Temple's inequality for a Hulthén potential with exponential terms

(a) A particle in three dimensions has H = −∇² + V with V = −1/(e^r − 1) − 16e^(−r) (ħ²/2m = 1). E₀ is its lowest energy. Enclose E₀ from the mean and variance of H in simple states, with a proved bound on the next level.
(b) As in (a), with V = −4/(e^r − 1) − 16e^(−r).
(c) As in (a), with V = −10/(e^r − 1) − 16e^(−r).

Bounds are rounded outwards (lower ones down, upper ones up), ρ is rounded down, and energy variances are rounded up. Gaps and percentages come from the rounded numbers as printed.

(a) The ground state has no node, so work among s states. On u = rψ, with u(0) = 0, H acts as −u″ + Vu. Put z = 1 − e^(−r) ∈ (0, 1), so that z′ = 1 − z and V = −1/z − 15 + 16z.

Let E₁ be the bottom of the rest of the spectrum in this sector. The Hulthén potential V₀ = −9/z has levels eₙ = −(9 + (n + 1)²)²/(2n + 2)² while (n + 1)² < 9, and a continuum from −9. Since
  z(V − V₀ − 61/8) = 8 − 181z/8 + 16z² = 16(z − 181/256)² + 7/4096 ≥ 0
min–max gives E₁ ≥ −169/16 + 61/8 = −47/16.

If E₁ ≥ ρ, then (H − E₀)(H − ρ) ≥ 0, so a state of mean energy η < ρ and variance σ² gives Temple's bounds η − σ²/(ρ − η) ≤ E₀ ≤ η. Take ρ = −47/16.

For u = φ = z e^(−r), (H + 19)u = (2/z + 16z)φ. Averaging over the normalized φ², ⟨zⁿ⁺¹⟩/⟨zⁿ⟩ = (n + 3)/(n + 5), so ⟨1/z²⟩ = 6, ⟨1/z⟩ = 2, ⟨z⟩ = 3/5 and ⟨z²⟩ = 2/5. Then
  (u, (H + 19)u) = ⟨2/z + 16z⟩ = 4 + 48/5 = 68/5
  ‖(H + 19)u‖² = ⟨4/z² + 64 + 256z²⟩ = 24 + 64 + 512/5 = 952/5
so η = −19 + 68/5 = −27/5 and σ² = 952/5 − (68/5)² = 136/25. Thus E₀ ≥ −27/5 − (136/25)/(−47/16 + 27/5) = −1499/197 > −7.610.

For u = (1 + 7z/3)φ with φ = z e^(−2r), (H + 6)u = (−2/(3z) + 37/3 − 127z/3 + 112z²/3)φ. Averaging over the normalized φ², ⟨zⁿ⁺¹⟩/⟨zⁿ⟩ = (n + 3)/(n + 7), so ⟨1/z²⟩ = 15, ⟨1/z⟩ = 3, ⟨z⟩ = 3/7, ⟨z²⟩ = 3/14, ⟨z³⟩ = 5/42 and ⟨z⁴⟩ = 1/14. Then
  ‖u‖² = ⟨1 + 14z/3 + 49z²/9⟩ = 1 + 2 + 7/6 = 25/6
  (u, (H + 6)u) = ⟨−2/(3z) + 97/9 − 122z/9 − 553z²/9 + 784z³/9⟩ = −2 + 97/9 − 122/21 − 79/6 + 280/27 = 65/378
  ‖(H + 6)u‖² = ⟨4/(9z²) − 148/(9z) + 1877/9 − 1094z + 2713z² − 28448z³/9 + 12544z⁴/9⟩ = 20/3 − 148/3 + 1877/9 − 3282/7 + 8139/14 − 10160/27 + 896/9 = 89/54
so η = −6 + (65/378)/(25/6) = −1877/315 and σ² = (89/54)/(25/6) − (13/315)² < 0.394. Thus E₀ ≥ −1877/315 − 0.394/(−47/16 + 1877/315) > −6.090.

So −6.090 ≤ E₀ ≤ −5.958, a gap of 2.2% of the binding energy. Numerically (uncertified) E₀ ≈ −5.9718. On the same scale the lower bounds −7.610 and −6.090 miss it by 27% and 2.0%, and the upper bounds −5.400 and −5.958 by 9.6% and 0.23%. Weinstein's η − σ, which is first order in σ, gives only E₀ ≥ −6.587 for the last state.

(b) Put z = 1 − e^(−r) ∈ (0, 1), so that z′ = 1 − z and V = −4/z − 12 + 16z.

The Hulthén potential V₀ = −9/z has levels eₙ = −(9 + (n + 1)²)²/(2n + 2)² while (n + 1)² < 9, and a continuum from −9. Since
  z(V − V₀ − 47/8) = 5 − 143z/8 + 16z² = 16(z − 143/256)² + 31/4096 ≥ 0
min–max gives E₁ ≥ −169/16 + 47/8 = −75/16.

Take ρ = −75/16.

For u = φ = z e^(−2r), (H + 21)u = (1/z + 16z)φ. Averaging over the normalized φ², ⟨zⁿ⁺¹⟩/⟨zⁿ⟩ = (n + 3)/(n + 7), so ⟨1/z²⟩ = 15, ⟨1/z⟩ = 3, ⟨z⟩ = 3/7 and ⟨z²⟩ = 3/14. Then
  (u, (H + 21)u) = ⟨1/z + 16z⟩ = 3 + 48/7 = 69/7
  ‖(H + 21)u‖² = ⟨1/z² + 32 + 256z²⟩ = 15 + 32 + 384/7 = 713/7
so η = −21 + 69/7 = −78/7 and σ² = 713/7 − (69/7)² = 230/49. Thus E₀ ≥ −78/7 − (230/49)/(−75/16 + 78/7) = −8582/723 > −11.87.

So −11.87 ≤ E₀ ≤ −11.14, a gap of 6.4% of the binding energy. Numerically (uncertified) E₀ ≈ −11.396. On the same scale the lower bound misses it by 4.2%, and the upper by 2.2%. Weinstein's η − σ, which is first order in σ, gives only E₀ ≥ −13.31 for this state.

(c) Put z = 1 − e^(−r) ∈ (0, 1), so that z′ = 1 − z and V = −10/z − 6 + 16z.

The Hulthén potential V₀ = −13/z has levels eₙ = −(13 + (n + 1)²)²/(2n + 2)² while (n + 1)² < 13, and a continuum from −13. Since
  z(V − V₀ − 23/3) = 3 − 41z/3 + 16z² = 16(z − 41/96)² + 47/576 ≥ 0
min–max gives E₁ ≥ −289/16 + 23/3 = −499/48.

Take ρ = −11.

For u = φ = z e^(−14r/3), (H + 343/9)u = (1/(3z) + 16z)φ. Averaging over the normalized φ², ⟨zⁿ⁺¹⟩/⟨zⁿ⟩ = 3(n + 3)/(3n + 37), so ⟨1/z²⟩ = 527/9, ⟨1/z⟩ = 17/3, ⟨z⟩ = 9/37 and ⟨z²⟩ = 27/370. Then
  (u, (H + 343/9)u) = ⟨1/(3z) + 16z⟩ = 17/9 + 144/37 = 1925/333
  ‖(H + 343/9)u‖² = ⟨1/(9z²) + 32/3 + 256z²⟩ = 527/81 + 32/3 + 3456/185 = 537271/14985
so η = −343/9 + 1925/333 = −10766/333 and σ² = 537271/14985 − (1925/333)² < 2.44. Thus E₀ ≥ −10766/333 − 2.44/(−11 + 10766/333) > −32.445.

So −32.445 ≤ E₀ ≤ −32.330, a gap of 0.36% of the binding energy. Numerically (uncertified) E₀ ≈ −32.3707. On the same scale the lower bound misses it by 0.23%, and the upper by 0.13%. Weinstein's η − σ, which is first order in σ, gives only E₀ ≥ −33.893 for this state.